Three different atoms in a one-dimensional trap

Atoms A, B and C of masses 4, 1 and 2 move on a continuous line, each in a harmonic trap with ħ = ω = 1. Pairs repel by gδ(x − x′), with g(AB) = 10, g(AC) = 0.5 and g(BC) = 5. E is the lowest level of odd parity of the internal motion, without the centre of mass's ½.

Bounds are rounded outwards (lower ones down, upper ones up). Gaps come from the printed numbers.

In mass-scaled coordinates this is a plane oscillator, where a pair of reduced mass μ makes a δ line of strength γ = g√μ: 10√(4/5) = 8.9443 for AB, 0.5√(4/3) = 0.57735 for AC and 5√(2/3) = 4.0825 for BC. Each ordering fills a wedge of angle φ, with cos²φ = (4/5) × (4/3)/4² = 1/15 (75.037°) for BAC, cos²φ = (4/5) × (2/3)/1² = 8/15 (43.089°) for ABC and cos²φ = (4/3) × (2/3)/2² = 2/9 (61.874°) for ACB. Free levels are 2, 2, 4, 4, 4, 4, 6, 6, …, and hard cores on all three pairs give 1 + 180°/75.037° in BAC, so 2 ≤ E ≤ 3.399.

In the free states with (1, 0) and (0, 1) quanta along and across AB, √π V = 8.9443 × [[1, 0], [0, 0]] + 0.57735 × [[1/15, 0.2494], [0.2494, 14/15]] + 4.0825 × [[8/15, −0.4989], [−0.4989, 7/15]] ≈ [[11.160, −1.893], [−1.893, 2.444]], with eigenvalues 2.051 and 11.553, so first order estimates 2 + 2.051/√π = 3.157.

Weinstein weakens each line by letting it act on only n Hermite modes. With G their free resolvent, each negative eigenvalue of 1/γ + G(ε) is a level lifted above ε. Take ε = 2.52 and the mode x exp(−x²/2), which leaves 1.02 for the motion across. On one line G = Γ(−0.26)/2Γ(0.24) = −0.6294. Between lines whose directions differ by θ, √π G = Σⱼ C(2j, j) 4⁻ʲ cos²ʲ⁻¹θ (cos²θ − 2j sin²θ)/(2j + 2 − ε):
AB and AC, θ = 75.037°: √(1/15) × [−1/0.52 − (9/10)/1.48 − (11/120)/3.48 − (83/10800)/5.48 − 0.000600/7.48 + …], so the whole series gives G = −0.3728
AB and BC, θ = 43.089°: √(8/15) × [−1/0.52 − (1/5)/1.48 − (4/15)/3.48 − (136/675)/5.48 − (448/3375)/7.48 + …], so G = −0.9092
AC and BC, θ = 180° − 61.874°: −√(2/9) × [−1/0.52 − (2/3)/1.48 − (13/54)/3.48 − (50/729)/5.48 − (35/1944)/7.48 + …], so G = 0.6538.
On AB, AC and BC, 1/γ + G = [[0.1118 − 0.6294, −0.3728, −0.9092], [−0.3728, 1.7321 − 0.6294, 0.6538], [−0.9092, 0.6538, 0.2449 − 0.6294]], with eigenvalues −1.38, −0.012 and 1.59. Of two free levels under 2.52, none can stay, so E ≥ 2.52. At 2.57, [[−0.414, −0.351, −0.842], [−0.351, 1.206, 0.613], [−0.842, 0.613, −0.281]] lifts one of two, too few.

Rayleigh–Ritz with polynomials in each wedge's polar coordinates gives upper bounds. Gaps are relative to the shift from 2, about 0.532.
n | trial functions | lower | upper | gap | time
1 | 6 | 2.525 | 2.612 | 16% | 80 ms
2 | 18 | 2.5310 | 2.5343 | 0.62% | 70 ms
4 | 60 | 2.53208 | 2.53246 | 0.071% | 90 ms
8 | 126 | 2.532326 | 2.532410 | 0.016% | 0.14 s
16 | 270 | 2.532385 | 2.532405 | 0.0038% | 0.30 s
32 | 432 | 2.5323996 | 2.5324039 | 0.00081% | 0.66 s
So 2.5323996 ≤ E ≤ 2.5324039. Eight modes give 2.178 without AB (whose trial ⟨V⟩ is 0.024), 2.227 without AC (whose trial ⟨V⟩ is 0.246) and 2.234 without BC (whose trial ⟨V⟩ is 0.043).

The same methods enclose the other low levels of this symmetry.
level | free | bounds (lower at n = 8) | all cores hard
second | 2 | [3.471667, 3.471721] | 1 + 180°/61.874° ≈ 3.909 in ACB
third | 4 | [4.48085, 4.48108] | 1 + 180°/43.089° ≈ 5.177 in ABC
fourth | 4 | [4.694194, 4.694203] | 3 + 180°/75.037° ≈ 5.399 in BAC
fifth | 4 | [4.993595, 4.993598] | 1 + 360°/75.037° ≈ 5.798 in BAC
sixth | 4 | [5.43481, 5.43506] | 3 + 180°/61.874° ≈ 5.909 in ACB

Scaling all couplings:
g(AB), g(AC), g(BC) | lower at n = 16 | upper
1, 0.05, 0.5 | 2.0995386 | 2.0995389
5, 0.25, 2.5 | 2.3444659 | 2.3444726
20, 1, 10 | 2.772394 | 2.772425
100, 5, 50 | 3.247975 | 3.247989